Sobolev-type inequalities for a linear-plus-quadratic potential in five dimensions

(a) A particle in five dimensions has H = −∇² + V with V = r²/2 + r/4 (ħ²/2m = 1). E₀ is its lowest energy. Bound E₀ from below by integrals over the classically allowed region.
(b) E₀ is its lowest energy with angular momentum ℓ = 1. The rest is as in (a).
(c) E₀ is its lowest energy with angular momentum ℓ = 2. The rest is as in (a).

Bounds are rounded outwards (lower ones down, upper ones up), and integrals are rounded up. Gaps and percentages come from the rounded numbers as printed.

(a) The ground state has no node, so work among radial states. Here ∇²ψ = ψ″ + 4ψ′/r, with weight r⁴.

On the line, a well −v binds with energy at most κ², where κ^(2p − 1) = Cₚ∫vᵖ, C₁ = 1/2, C₂ = 3/16 and C₃ = 5/36 (Keller's sharp form of Sobolev's inequality). In the variable ln r, H ≥ μ says that the well r²(μ − V) binds with κ ≤ 3/2. V increases, so for μ = V(R) it is enough that Cₚ∫r^(2p − 1)(μ − V)ᵖ dr over (0, R) is at most (3/2)^(2p − 1).

With r = Rs, μ − V = a(1 − s²) + b(1 − s), where a = R²/2 and b = R/4. Let Iₚ = ∫r^(2p − 1)(μ − V)ᵖ over (0, R).

I₁ = R²(a/4 + b/6) = R⁴/8 + R³/24. At R = 2.1, with each term rounded up, that is at most 2.432 + 0.386 = 2.818, within the allowed 3, so E₀ ≥ (1/2)·2.1² + (1/4)·2.1 = 273/100 = 2.73.

I₂ = R⁴(a²/24 + 11ab/210 + b²/60) = R⁸/96 + 11R⁷/1680 + R⁶/960. At R = 2.45, with each term rounded up, that is at most 13.53 + 3.47 + 0.23 = 17.23, within the allowed 18, so E₀ ≥ (1/2)·2.45² + (1/4)·2.45 = 2891/800 > 3.6137.

I₃ = R⁶(a³/120 + 71a²b/4620 + ab²/105 + b³/504) = R¹²/960 + 71R¹¹/73920 + R¹⁰/3360 + R⁹/32256. At R = 2.39, with each term rounded up, that is at most 36.19 + 13.96 + 1.81 + 0.08 = 52.04, within the allowed 2187/40, so E₀ ≥ (1/2)·2.39² + (1/4)·2.39 = 69071/20000 > 3.4535.

Upper bound. The mean energy of any trial state is at least E₀. The state ψ = e^(−a²r²/2) has ⟨rⁿ⁺²⟩/⟨rⁿ⟩ = (n + 5)/(2a²) and ⟨r⟩ = 8/(3√π·a), and kinetic energy 5a²/2. So ⟨H⟩ = 5a²/2 + 5/(4a²) + 2/(3√π·a), which has a minimum near a = 0.867, and a = 7/8 gives E₀ ≤ 245/128 + 80/49 + 16/(21√π) < 3.9766.

So 3.6137 ≤ E₀ ≤ 3.9766, a gap of 9.1% of the zero-point energy. Numerically (uncertified) E₀ ≈ 3.97584. On the same scale the lower bounds 2.7300, 3.6137 and 3.4535 miss it by 31%, 9.1% and 13%, and the upper by 0.019%.

(b) Writing ψ = rYf(r), with Y a spherical harmonic, makes f a radial function in 7 dimensions, with ∇²f = f″ + 6f′/r and weight r⁶.

In the variable ln r, H ≥ μ says that the well r²(μ − V) binds with κ ≤ 5/2. V increases, so for μ = V(R) it is enough that Cₚ∫r^(2p − 1)(μ − V)ᵖ dr over (0, R) is at most (5/2)^(2p − 1).

With r = Rs, μ − V = a(1 − s²) + b(1 − s), where a = R²/2 and b = R/4.

I₁ = R²(a/4 + b/6) = R⁴/8 + R³/24. At R = 2.4, with each term rounded up, that is at most 4.148 + 0.576 = 4.724, within the allowed 5, so E₀ ≥ (1/2)·2.4² + (1/4)·2.4 = 87/25 = 3.48.

I₂ = R⁴(a²/24 + 11ab/210 + b²/60) = R⁸/96 + 11R⁷/1680 + R⁶/960. At R = 2.99, with each term rounded up, that is at most 66.55 + 13.99 + 0.75 = 81.29, within the allowed 250/3, so E₀ ≥ (1/2)·2.99² + (1/4)·2.99 > 5.2175.

I₃ = R⁶(a³/120 + 71a²b/4620 + ab²/105 + b³/504) = R¹²/960 + 71R¹¹/73920 + R¹⁰/3360 + R⁹/32256. At R = 2.98, with each term rounded up, that is at most 510.9 + 158.1 + 16.5 + 0.6 = 686.1, within the allowed 5625/8, so E₀ ≥ (1/2)·2.98² + (1/4)·2.98 = 12963/2500 = 5.1852.

Upper bound. The state f = e^(−a²r²/2) has ⟨rⁿ⁺²⟩/⟨rⁿ⟩ = (n + 7)/(2a²) and ⟨r⟩ = 16/(5√π·a), and kinetic energy 7a²/2. So ⟨H⟩ = 7a²/2 + 7/(4a²) + 4/(5√π·a), which has a minimum near a = 0.863, and a = 7/8 gives E₀ ≤ 343/128 + 16/7 + 32/(35√π) < 5.4813.

So 5.2175 ≤ E₀ ≤ 5.4813, a gap of 4.8% of the height above the bottom of the well. Numerically (uncertified) E₀ ≈ 5.47931. On the same scale the lower bounds 3.4800, 5.2175 and 5.1852 miss it by 36%, 4.8% and 5.4%, and the upper by 0.036%.

(c) Writing ψ = r²Yf(r), with Y a spherical harmonic, makes f a radial function in 9 dimensions, with ∇²f = f″ + 8f′/r and weight r⁸.

In the variable ln r, H ≥ μ says that the well r²(μ − V) binds with κ ≤ 7/2. V increases, so for μ = V(R) it is enough that Cₚ∫r^(2p − 1)(μ − V)ᵖ dr over (0, R) is at most (7/2)^(2p − 1).

With r = Rs, μ − V = a(1 − s²) + b(1 − s), where a = R²/2 and b = R/4.

I₁ = R²(a/4 + b/6) = R⁴/8 + R³/24. At R = 2.6, with each term rounded up, that is at most 5.713 + 0.733 = 6.446, within the allowed 7, so E₀ ≥ (1/2)·2.6² + (1/4)·2.6 = 403/100 = 4.03.

I₂ = R⁴(a²/24 + 11ab/210 + b²/60) = R⁸/96 + 11R⁷/1680 + R⁶/960. At R = 3.4, with each term rounded up, that is at most 186.1 + 34.4 + 1.7 = 222.2, within the allowed 686/3, so E₀ ≥ (1/2)·3.4² + (1/4)·3.4 = 663/100 = 6.63.

I₃ = R⁶(a³/120 + 71a²b/4620 + ab²/105 + b³/504) = R¹²/960 + 71R¹¹/73920 + R¹⁰/3360 + R⁹/32256. At R = 3.44, with each term rounded up, that is at most 2861 + 767 + 70 + 3 = 3701, within the allowed 151263/40, so E₀ ≥ (1/2)·3.44² + (1/4)·3.44 = 8471/1250 = 6.7768.

Upper bound. The state f = e^(−a²r²/2) has ⟨rⁿ⁺²⟩/⟨rⁿ⟩ = (n + 9)/(2a²) and ⟨r⟩ = 128/(35√π·a), and kinetic energy 9a²/2. So ⟨H⟩ = 9a²/2 + 9/(4a²) + 32/(35√π·a), which has a minimum near a = 0.861, and a = 13/15 gives E₀ ≤ 169/50 + 2025/676 + 96/(91√π) < 6.9708.

So 6.7768 ≤ E₀ ≤ 6.9708, a gap of 2.8% of the height above the bottom of the well. Numerically (uncertified) E₀ ≈ 6.97009. On the same scale the lower bounds 4.0300, 6.6300 and 6.7768 miss it by 42%, 4.9% and 2.8%, and the upper by 0.010%.